BC⁹⁺ at a bond length of 0.4: a lower bound from the local energy of a Jastrow function, built term by term from a shortlist

Two electrons move around these fixed nuclei, with positions (x, y, z) in bohr:
  1: charge 6 at (0, 0, −0.147)
  2: charge 5 at (0, 0, 0.253)
E is the ground-state energy. In atomic units, without the constant repulsion between the nuclei, H = −∇²/2 + V, where ∇ acts on the coordinates of both electrons, u is the distance between them, and V is 1/u plus the sum over electrons and nuclei of −(charge)/(distance). Write Δ for ∇².
A variational calculation with many Gaussians gives −61.157, a little above E (computed). The task is to prove a lower bound without a basis set.

Terms that are alike share a coefficient, and are written as sums:
  Σ is over all the nuclei
  Σ_A is over nucleus 1
  Σ_B is over nucleus 2
  Σ_K is over the pair (1, 2), 0.40 apart
Inside a sum, a is an electron's distance from the first nucleus and b from the second. So |∇a| = 1 and Δa = 2/a, and c = ∇a·∇b is the cosine of the angle between the directions to the two nuclei. Also r² = x² + y² + z². A term for one electron stands for its sum over both.
Terms for both electrons depend on u and, inside a sum, on the electrons' distances a₁ and a₂ from the nucleus, on Hylleraas's coordinates s = a₁ + a₂ and t = a₁ − a₂, and on the scalar product h of their positions measured from it. In those terms p = a₁a₂, and c is instead h/p, the cosine of the angle between the electrons. Then
  |∇s|² = 2, |∇t|² = 2, |∇u|² = 2, |∇h|² = (s² + t²)/2, ∇s·∇t = 0, ∇s·∇u = s(1 − c)/u, ∇s·∇h = sc, ∇t·∇u = t(1 + c)/u, ∇t·∇h = −tc, ∇u·∇h = −u, Δs = 2s/p, Δt = −2t/p, Δu = 4/u, Δh = 0.
They may also use v = z/√(0.05 + r²), with a subscript for the electron.

The local energy of φ = exp(−S) is
  W = Hφ/φ = V + ΔS/2 − |∇S|²/2.
For any state ψ, integration by parts gives ⟨ψ|H − W|ψ⟩ = ∫|∇ψ − ψ∇φ/φ|²/2 ≥ 0, so E ≥ inf W (Barta's inequality). Here S must be finite inside the region. It may have cusps, but no kink across a surface, which would add a delta function to W. W is concave in the coefficients of S, so optimizing them is a convex problem with one constraint for each configuration, and only a few constraints are active. Adding a multiple of f to S changes W at the rate Δf/2 − ∇S·∇f. It can raise the best bound by at most its coefficient times the sum of these rates, weighted by the active constraints' Lagrange multipliers. Limits are for ε → 0⁺. Where W diverges, the constraint is that its leading coefficient is not negative, and the rates are those of that coefficient. The rates use the printed coefficients. Multipliers and optimized values are only computed. The multipliers add up to 1, apart from those where W diverges, and negligible ones are left out. “Proved” means that W ≥ the bound was verified for all configurations by interval arithmetic on boxes, with 1/r as a coordinate far away, and with each pole bounded through its coefficient. In six dimensions that is costly, so only the last S is proved. To keep it affordable, the optimization holds the coefficient of each pole at a nucleus above 0.072, and that of 1/u above 0.15. The proved bound is rounded down, and the gaps and the final percentage come from the printed energies.

Start with S = α Σ_A(a) + β Σ_B(a), a product of orbitals on all the nuclei. W's poles at the nuclei must not be negative, so α ≥ 6 and β ≥ 5. But far away all the ∇a are parallel, so |∇S|² tends to at least 242, and the best bound is only −121. S needs each cusp only near its own nucleus.

The first new term comes from a scan of logarithms and reciprocals of sums over the nuclei, with constants sized from the charges and the variational calculation. Every candidate in turn is added, with all the coefficients roughly optimized, and one is picked by how much of the gap to the computed E it closes, with a penalty for its length. The other candidates shown are sampled afterwards, favouring those that gain, but leaving out any that beat it or nearly tie.

Round 1. About 70 candidates are tried for a term γf, including these:
  f = 1/Σ(1/(1 + a)), for which, with m for the sum, ∇m = Σ((−1/(1 + a)²)∇a), Δm = Σ(2/(1 + a)³ − 2/(a(1 + a)²)) and Δf = 2|∇m|²/m³ − Δm/m².
  f = ln(Σ(exp(−12a))), for which, with m for the sum, ∇m = Σ((−12 exp(−12a))∇a), Δm = Σ((144 − 24/a) exp(−12a)) and Δf = Δm/m − |∇m|²/m².
  f = ln(1.5 Σ_A(exp(−3a)) + Σ_B(exp(−3a))).
  f = ln(0.7 Σ_A(exp(−8a)) + Σ_B(exp(−8a))).
  f = ln(0.1 Σ_A(exp(−3a)) + Σ_B(exp(−3a))).
With all the coefficients optimized again:
  f | best γ | bound
  1/Σ(1/(1 + a)) | 28 | −66.0
  ln(Σ(exp(−12a))) | −0.28 | −71.4
  ln(1.5 Σ_A(exp(−3a)) + Σ_B(exp(−3a))) | −2.7 | −64.0
  ln(0.7 Σ_A(exp(−8a)) + Σ_B(exp(−8a))) | −0.50 | −67.4
  ln(0.1 Σ_A(exp(−3a)) + Σ_B(exp(−3a))) | −6.6 | −71.2
Keep ln(1.5 Σ_A(exp(−3a)) + Σ_B(exp(−3a))), so that S = α Σ_A(a) + β Σ_B(a) + γ ln(1.5 Σ_A(exp(−3a)) + Σ_B(exp(−3a))).
Refined further, the optimum has γ ≈ −2.69, β ≈ −0.313 and α ≈ −0.601, and before rounding gives inf W ≈ −63.99 (computed), which leaves a gap of 2.8 to the computed E.
At the optimum, the active constraint is:
  (1) electron 1 at (0.12, 0, −0.13), 0.12 from nucleus 1; electron 2 at (−0.18, 0, 0.26), 0.18 from nucleus 2; u ≈ 0.49: multiplier 1

Later terms often gain nothing until others are there, so a larger search, which is not shown, first makes a shortlist. From about 260 simple terms, sized in the same way, it adds many to S, picking each to reduce the mean square of W's shortfall below a goal near the computed E. It then drops the least useful of them until eight are left, and repeats the adding and dropping twice more.
The later rounds go back to the S of round 1, and only decide in what order to add these terms, and when to stop. Each optimizes roughly with every unused one, then fully with the three that look best, and keeps the best of those. Their pairs are tried too, and the best pair is kept instead if it does clearly better and none of the three gains much alone. Only then are the pairs shown, without near-ties. A few other terms are drawn at random for comparison. They are never kept, and are left out if they nearly tie with the best of the three, or beat it.

Round 2. The shortlist has eight candidates for a term δf, and these look best:
  f = v₁v₂.
  f = ln(2 Σ_A(exp(−8a)) + Σ_B(exp(−8a))).
  f = Σ_B(ln(1 + s + u)), Δf = Σ_B(4/(u(1 + s + u)) + 2s/(p(1 + s + u)) − 4/(1 + s + u)² − 2s(1 − c)/(u(1 + s + u)²)).
Others, for comparison:
  f = Σ(1/((0.1 + a₁²)(0.1 + a₂²))).
  f = 1/(0.03 + r²), Δf = 8r²/(0.03 + r²)³ − 6/(0.03 + r²)².
  f = Σ(t²/(0.3 + s)³), Δf = Σ(4/(0.3 + s)³ − 4t²/(p(0.3 + s)³) − 6st²/(p(0.3 + s)⁴) + 24t²/(0.3 + s)⁵).
  f = ln(0.5 Σ_A(exp(−12a)) + Σ_B(exp(−12a))).
With all the coefficients optimized again:
  f | rate at (1) | best δ | bound
  v₁v₂ | 8.4 | 0.056 | −63.63
  ln(2 Σ_A(exp(−8a)) + Σ_B(exp(−8a))) | −5.2 | −0.098 | −63.57
  Σ_B(ln(1 + s + u)) | −3.5 | −0.14 | −63.53
  Σ(1/((0.1 + a₁²)(0.1 + a₂²))) | 260 | 0.0012 | −63.74
  1/(0.03 + r²) | 380 | 0.00058 | −63.80
  Σ(t²/(0.3 + s)³) | 5.1 | 0.032 | −63.86
  ln(0.5 Σ_A(exp(−12a)) + Σ_B(exp(−12a))) | −15 | −0.018 | −63.77
Keep Σ_B(ln(1 + s + u)), so that S = α Σ_A(a) + β Σ_B(a) + γ ln(1.5 Σ_A(exp(−3a)) + Σ_B(exp(−3a))) + δ Σ_B(ln(1 + s + u)).
Refined further, the optimum has δ ≈ −0.138, γ ≈ −2.72, β ≈ −0.246 and α ≈ −0.624, and before rounding gives inf W ≈ −63.53 (computed), which leaves a gap of 2.4.
At the optimum, the active constraints are:
  (1) electron 1 at (0.114, 0.01, −0.126), 0.12 from nucleus 1; electron 2 at (0.181, 0, 0.269), 0.18 from nucleus 2; u ≈ 0.40: multiplier 0.96
  (2) electron 1 at (0.13, 0.02, −0.12), 0.13 from nucleus 1; electron 2 at (−0.19, 0, 0.25), 0.19 from nucleus 2; u ≈ 0.49: multiplier 0.04

Round 3. The shortlist has seven candidates for a term ηf, and these look best:
  f = Σ_B(t²/(0.2 + s)), Δf = Σ_B(4/(0.2 + s) − 4t²/(p(0.2 + s)) − 2st²/(p(0.2 + s)²) + 4t²/(0.2 + s)³).
  f = v₁v₂.
  f = ln(2 Σ_A(exp(−8a)) + Σ_B(exp(−8a))).
Others, for comparison:
  f = Σ(1/((0.03 + a₁²)(0.03 + a₂²))).
  f = z²/√(0.03 + r²), Δf = −7z²/((0.03 + r²)√(0.03 + r²)) + 3r²z²/((0.03 + r²)²√(0.03 + r²)) + 2/√(0.03 + r²).
  f = z/√(0.01 + r²), Δf = 3r²z/((0.01 + r²)²√(0.01 + r²)) − 5z/((0.01 + r²)√(0.01 + r²)).
  f = Σ_B(ln(0.03 + a²)), Δf = Σ_B(6/(0.03 + a²) − 4a²/(0.03 + a²)²).
With all the coefficients optimized again:
  f | rates at (1), (2) | weighted sum | best η | bound
  Σ_B(t²/(0.2 + s)) | 3.2, 3.0 | 3.2 | 0.15 | −63.23
  v₁v₂ | 8.1, 6.7 | 8.0 | 0.063 | −63.11
  ln(2 Σ_A(exp(−8a)) + Σ_B(exp(−8a))) | −6.9, 2.7 | −6.5 | −0.11 | −63.02
  Σ(1/((0.03 + a₁²)(0.03 + a₂²))) | 3700, 4500 | 3700 | 0.000079 | −63.25
  z²/√(0.03 + r²) | −0.63, 0.48 | −0.59 | −0.11 | −63.46
  z/√(0.01 + r²) | 8.6, 5.5 | 8.5 | 0.033 | −63.31
  Σ_B(ln(0.03 + a²)) | −4.4, −5.8 | −4.5 | −0.043 | −63.41
Keep ln(2 Σ_A(exp(−8a)) + Σ_B(exp(−8a))), so that S = α Σ_A(a) + β Σ_B(a) + γ ln(1.5 Σ_A(exp(−3a)) + Σ_B(exp(−3a))) + δ Σ_B(ln(1 + s + u)) + η ln(2 Σ_A(exp(−8a)) + Σ_B(exp(−8a))).
Refined further, the optimum has η ≈ −0.105, δ ≈ −0.204, γ ≈ −2.12, β ≈ 0.107 and α ≈ −0.00798, and before rounding gives inf W ≈ −63.02 (computed), which leaves a gap of 1.9.
At the optimum, the active constraints are:
  (1) electron 1 at (0.12, 0, −0.16), 0.12 from nucleus 1; electron 2 at (0.19, 0, 0.2), 0.20 from nucleus 2; u ≈ 0.37: multiplier 0.82
  (2) electron 1 at (−0.23, 0, 0.07), 0.29 from nucleus 2; electron 2 at (0.23, 0, 0.07), 0.29 from nucleus 2; u ≈ 0.46: multiplier 0.18
  (3) electron 1 at (ε², 0, 0.253), on nucleus 2; electron 2 at (ε, 0, 0.253 − 0.2ε), on nucleus 2; u → 0: ε²W → β − 2.07γ + δ − 7.4η − 5 (to three digits), multiplier 0.78

Round 4. The shortlist has six candidates for a term ζf, and these look best:
  f = v₁v₂.
  f = 1/(0.1 + r²), Δf = 8r²/(0.1 + r²)³ − 6/(0.1 + r²)².
  f = Σ_A(ln(0.1 + a²)), Δf = Σ_A(6/(0.1 + a²) − 4a²/(0.1 + a²)²).
Others, for comparison:
  f = ln(0.2 Σ_A(exp(−12a)) + Σ_B(exp(−12a))).
  f = Σ(u²/(1 + s)³), Δf = Σ(12/(1 + s)³ − 12s(1 − c)/(1 + s)⁴ − 6su²/(p(1 + s)⁴) + 24u²/(1 + s)⁵).
With all the coefficients optimized again:
  f | rates at (1), (2), (3) | weighted sum | best ζ | bound
  v₁v₂ | 9.0, −1.7, 0 | 7.1 | 0.055 | −62.71
  1/(0.1 + r²) | 56, 84, 0 | 61 | 0.0065 | −62.67
  Σ_A(ln(0.1 + a²)) | 5.3, −9.0, 0 | 2.7 | 0.028 | −62.95
  ln(0.2 Σ_A(exp(−12a)) + Σ_B(exp(−12a))) | −11, 35, −12 | −12 | −0.014 | −62.91
  Σ(u²/(1 + s)³) | 1.7, −2.3, 0 | 0.98 | 0.22 | −62.90
Keep 1/(0.1 + r²), so that S = α Σ_A(a) + β Σ_B(a) + γ ln(1.5 Σ_A(exp(−3a)) + Σ_B(exp(−3a))) + δ Σ_B(ln(1 + s + u)) + η ln(2 Σ_A(exp(−8a)) + Σ_B(exp(−8a))) + ζ/(0.1 + r²).
Refined further, the optimum has ζ ≈ 0.0065, η ≈ −0.13, δ ≈ −0.221, γ ≈ −1.93, β ≈ 0.332 and α ≈ 0.291, and before rounding gives inf W ≈ −62.67 (computed), which leaves a gap of 1.5.
At the optimum, the active constraints are:
  (1) electron 1 at (0.103, 0, −0.165), 0.10 from nucleus 1; electron 2 at (0.226, 0, 0.184), 0.24 from nucleus 2; u ≈ 0.37: multiplier 0.66
  (2) electron 1 at (0.08, 0, −0.01), 0.16 from nucleus 1; electron 2 at (0.09, 0, 0.4), 0.17 from nucleus 2; u ≈ 0.41: multiplier 0.31
  (3) electron 1 at (0.19, 0, 0.07), 0.26 from nucleus 2; electron 2 at (−0.19, 0, 0.07), 0.26 from nucleus 2; u ≈ 0.38: multiplier 0.03

Round 5. The shortlist has five candidates for a term κf, and these look best:
  f = v₁v₂.
  f = Σ_A(ln(0.1 + a²)).
  f = Σ_B(t²/(0.2 + s)).
Others, for comparison:
  f = Σ_K(1/(0.1 + ab)), Δf = Σ_K(−2a/(b(0.1 + ab)²) − 2b/(a(0.1 + ab)²) − 2c/(0.1 + ab)² + 2a²/(0.1 + ab)³ + 2b²/(0.1 + ab)³ + 4abc/(0.1 + ab)³).
  f = Σ_A(u/(0.2 + s)²), Δf = Σ_A(4/(u(0.2 + s)²) − 4s(1 − c)/(u(0.2 + s)³) − 4su/(p(0.2 + s)³) + 12u/(0.2 + s)⁴).
With all the coefficients optimized again:
  f | rates at (1), (2), (3) | weighted sum | best κ | bound
  v₁v₂ | 8.8, −7.0, −2.7 | 3.6 | 0.030 | −62.585
  Σ_A(ln(0.1 + a²)) | 6.5, −3.2, −2.2 | 3.2 | 0.036 | −62.589
  Σ_B(t²/(0.2 + s)) | 2.2, 5.0, 2.7 | 3.1 | 0.053 | −62.589
  Σ_K(1/(0.1 + ab)) | 47, 57, 44 | 50 | 0.0011 | −62.632
  Σ_A(u/(0.2 + s)²) | 6.0, 6.8, −4.8 | 5.9 | 0.010 | −62.619
Some pairs, as κf + νg:
  f | g | best κ, ν | bound
  v₁v₂ | Σ_B(t²/(0.2 + s)) | 0.039, 0.074 | −62.40
  Σ_A(ln(0.1 + a²)) | Σ_B(t²/(0.2 + s)) | 0.034, 0.041 | −62.50
  v₁v₂ | Σ_A(ln(0.1 + a²)) | 0.021, 0.025 | −62.56
Keep v₁v₂ and Σ_B(t²/(0.2 + s)), so that S = α Σ_A(a) + β Σ_B(a) + γ ln(1.5 Σ_A(exp(−3a)) + Σ_B(exp(−3a))) + δ Σ_B(ln(1 + s + u)) + η ln(2 Σ_A(exp(−8a)) + Σ_B(exp(−8a))) + ζ/(0.1 + r²) + κv₁v₂ + ν Σ_B(t²/(0.2 + s)).
Refined further, the optimum has ν ≈ 0.0735, κ ≈ 0.039, ζ ≈ 0.00436, η ≈ −0.0911, δ ≈ −0.193, γ ≈ −2.16, β ≈ 0.172 and α ≈ 0.00935, and before rounding gives inf W ≈ −62.4 (computed), which leaves a gap of 1.2.
At the optimum, the active constraints are:
  (1) electron 1 at (0.105, 0, −0.12), 0.11 from nucleus 1; electron 2 at (0.256, 0, 0.221), 0.26 from nucleus 2; u ≈ 0.37: multiplier 0.59
  (2) electron 1 at (−0.22, 0, 0.07), 0.29 from nucleus 2; electron 2 at (0.22, 0, 0.07), 0.29 from nucleus 2; u ≈ 0.44: multiplier 0.12
  (3) electron 1 at (0.05, 0, 0.03), 0.18 from nucleus 1; electron 2 at (0.37, 0, 0.51), 0.45 from nucleus 2; u ≈ 0.58: multiplier 0.11
  (4) electron 1 at (0, 0, −0.21), 0.063 from nucleus 1; electron 2 at (0, 0, −0.78), 0.63 from nucleus 1; u ≈ 0.57: multiplier 0.09
  (5) electron 1 at (−0.16, 0, −0.12), 0.16 from nucleus 1; electron 2 at (0.21, 0, 0.11), 0.25 from nucleus 2; u ≈ 0.44: multiplier 0.09
  (6) electron 1 at (ε, 0, 0.253), on nucleus 2; electron 2 at (0.6, 0, 0.33), 0.60 from nucleus 2; u ≈ 0.60: εW → β − 2.07γ + 0.453δ − 7.4η − 2.07ν − 5 (to three digits), multiplier 1.1

Round 6. The shortlist has three candidates for a term τf:
  f = Σ(t²/(0.3 + u)), Δf = Σ(4/(0.3 + u) − 4t²/(p(0.3 + u)) − 4t²(2 + c)/(u(0.3 + u)²) + 4t²/(0.3 + u)³).
  f = Σ_K(1/(0.01 + ab)), Δf = Σ_K(−2a/(b(0.01 + ab)²) − 2b/(a(0.01 + ab)²) − 2c/(0.01 + ab)² + 2a²/(0.01 + ab)³ + 2b²/(0.01 + ab)³ + 4abc/(0.01 + ab)³).
  f = Σ_A(ln(0.1 + a²)).
Others, for comparison:
  f = z/(0.01 + r²)², Δf = 24r²z/(0.01 + r²)⁴ − 20z/(0.01 + r²)³.
  f = Σ_K(a/(0.5 + b)), Δf = Σ_K(2/(a(0.5 + b)) − 2a/(b(0.5 + b)²) − 2c/(0.5 + b)² + 2a/(0.5 + b)³).
With all the coefficients optimized again:
  f | rates at (1), (2), (3), (4), (5), (6) | weighted sum | best τ | bound
  Σ(t²/(0.3 + u)) | −2.1, 5.4, −13, −23, 5.0, −1.3 | −5.1 | −0.074 | −62.18
  Σ_K(1/(0.01 + ab)) | 870, 450, −170, 1600, 690, −4000 | −3600 | −0.000014 | −62.36
  Σ_A(ln(0.1 + a²)) | 4.6, −7.2, −1.5, 3.6, 2.0, 0 | 2.2 | 0.029 | −62.37
  z/(0.01 + r²)² | −2100, 2200, −91000, −5400, −1700, 0 | −12000 | no gain (meaning under about 1% of what is left to gain)
  Σ_K(a/(0.5 + b)) | 1.76, −2.21, 2.22, 5.96, −0.543, −1.60 | −0.26 | no gain
Keep Σ(t²/(0.3 + u)), so that S = α Σ_A(a) + β Σ_B(a) + γ ln(1.5 Σ_A(exp(−3a)) + Σ_B(exp(−3a))) + δ Σ_B(ln(1 + s + u)) + η ln(2 Σ_A(exp(−8a)) + Σ_B(exp(−8a))) + ζ/(0.1 + r²) + κv₁v₂ + ν Σ_B(t²/(0.2 + s)) + τ Σ(t²/(0.3 + u)).
Refined further, the optimum has τ ≈ −0.0757, ν ≈ 0.131, κ ≈ 0.0339, ζ ≈ 0.00884, η ≈ −0.0851, δ ≈ −0.268, γ ≈ −2.13, β ≈ 0.329 and α ≈ 0.135, and before rounding gives inf W ≈ −62.18 (computed), which leaves a gap of 1.0.
At the optimum, the active constraints are:
  (1) electron 1 at (0.123, 0.002, −0.107), 0.13 from nucleus 1; electron 2 at (0.21, 0, 0.215), 0.21 from nucleus 2; u ≈ 0.33: multiplier 0.39
  (2) electron 1 at (−0.14, 0, −0.12), 0.14 from nucleus 1; electron 2 at (0.13, 0, 0.08), 0.22 from nucleus 2; u ≈ 0.34: multiplier 0.33
  (3) electron 1 at (−0.08, 0, −0.23), 0.12 from nucleus 1; electron 2 at (0.36, 0, −0.41), 0.45 from nucleus 1; u ≈ 0.48: multiplier 0.26
  (4) electron 1 at (0.05, 0, 0.02), 0.17 from nucleus 1; electron 2 at (−0.42, 0, 0.28), 0.42 from nucleus 2; u ≈ 0.54: multiplier 0.02
  (5) electron 1 at (ε, 0, 0.253), on nucleus 2; electron 2 at (0.14, 0, −0.01), 0.20 from nucleus 1; u ≈ 0.30: εW → β − 2.07γ + 0.627δ − 7.4η − 1.55ν − 0.997τ − 5 (to three digits), multiplier 1.2

Round 7. The shortlist has two candidates for a term ξf:
  f = Σ_A(ln(0.1 + a²)).
  f = Σ_K(1/(0.01 + ab)).
Another, for comparison:
  f = Σ(u²/(0.3 + s)²), Δf = Σ(12/(0.3 + s)² − 8s(1 − c)/(0.3 + s)³ − 4su²/(p(0.3 + s)³) + 12u²/(0.3 + s)⁴).
With all the coefficients optimized again:
  f | rates at (1), (2), (3), (4), (5) | weighted sum | best ξ | bound
  Σ_A(ln(0.1 + a²)) | 3.8, 13, −5.6, −0.48, 0 | 4.3 | 0.026 | −62.09
  Σ_K(1/(0.01 + ab)) | 840, 600, 1000, −140, −4000 | −4000 | −0.000014 | −62.14
  Σ(u²/(0.3 + s)²) | 13, −5.4, −1.9, −5.7, −0.83 | 1.7 | 0.014 | −62.17
One pair, as ξf + θg:
  f | g | best ξ, θ | bound
  Σ_A(ln(0.1 + a²)) | Σ_K(1/(0.01 + ab)) | 0.063, −0.000032 | −61.94
Keep Σ_A(ln(0.1 + a²)) and Σ_K(1/(0.01 + ab)), so that S = α Σ_A(a) + β Σ_B(a) + γ ln(1.5 Σ_A(exp(−3a)) + Σ_B(exp(−3a))) + δ Σ_B(ln(1 + s + u)) + η ln(2 Σ_A(exp(−8a)) + Σ_B(exp(−8a))) + ζ/(0.1 + r²) + κv₁v₂ + ν Σ_B(t²/(0.2 + s)) + τ Σ(t²/(0.3 + u)) + ξ Σ_A(ln(0.1 + a²)) + θ Σ_K(1/(0.01 + ab)).
Refined further, the optimum has θ ≈ −0.0000316, ξ ≈ 0.062, τ ≈ −0.109, ν ≈ 0.184, κ ≈ 0.0387, ζ ≈ 0.00889, η ≈ −0.0781, δ ≈ −0.293, γ ≈ −2.17, β ≈ 0.318 and α ≈ −0.0872, and before rounding gives inf W ≈ −61.94 (computed), which leaves a gap of 0.78.

With the coefficients rounded one at a time, optimizing the rest again, and with room left for the interval arithmetic,
  S = −0.05 Σ_A(a) + 0.322 Σ_B(a) − 2.155 ln(1.5 Σ_A(exp(−3a)) + Σ_B(exp(−3a))) − 0.29 Σ_B(ln(1 + s + u)) − 0.08 ln(2 Σ_A(exp(−8a)) + Σ_B(exp(−8a))) + 0.009/(0.1 + r²) + 0.04v₁v₂ + 0.17 Σ_B(t²/(0.2 + s)) − 0.1 Σ(t²/(0.3 + u)) + 0.06 Σ_A(ln(0.1 + a²)) − 0.00003 Σ_K(1/(0.01 + ab))
is proved to give E ≥ −62.02. Without the electrons' repulsion the energy would be −64.64 (computed), so the bound recovers about 75% of what the repulsion adds.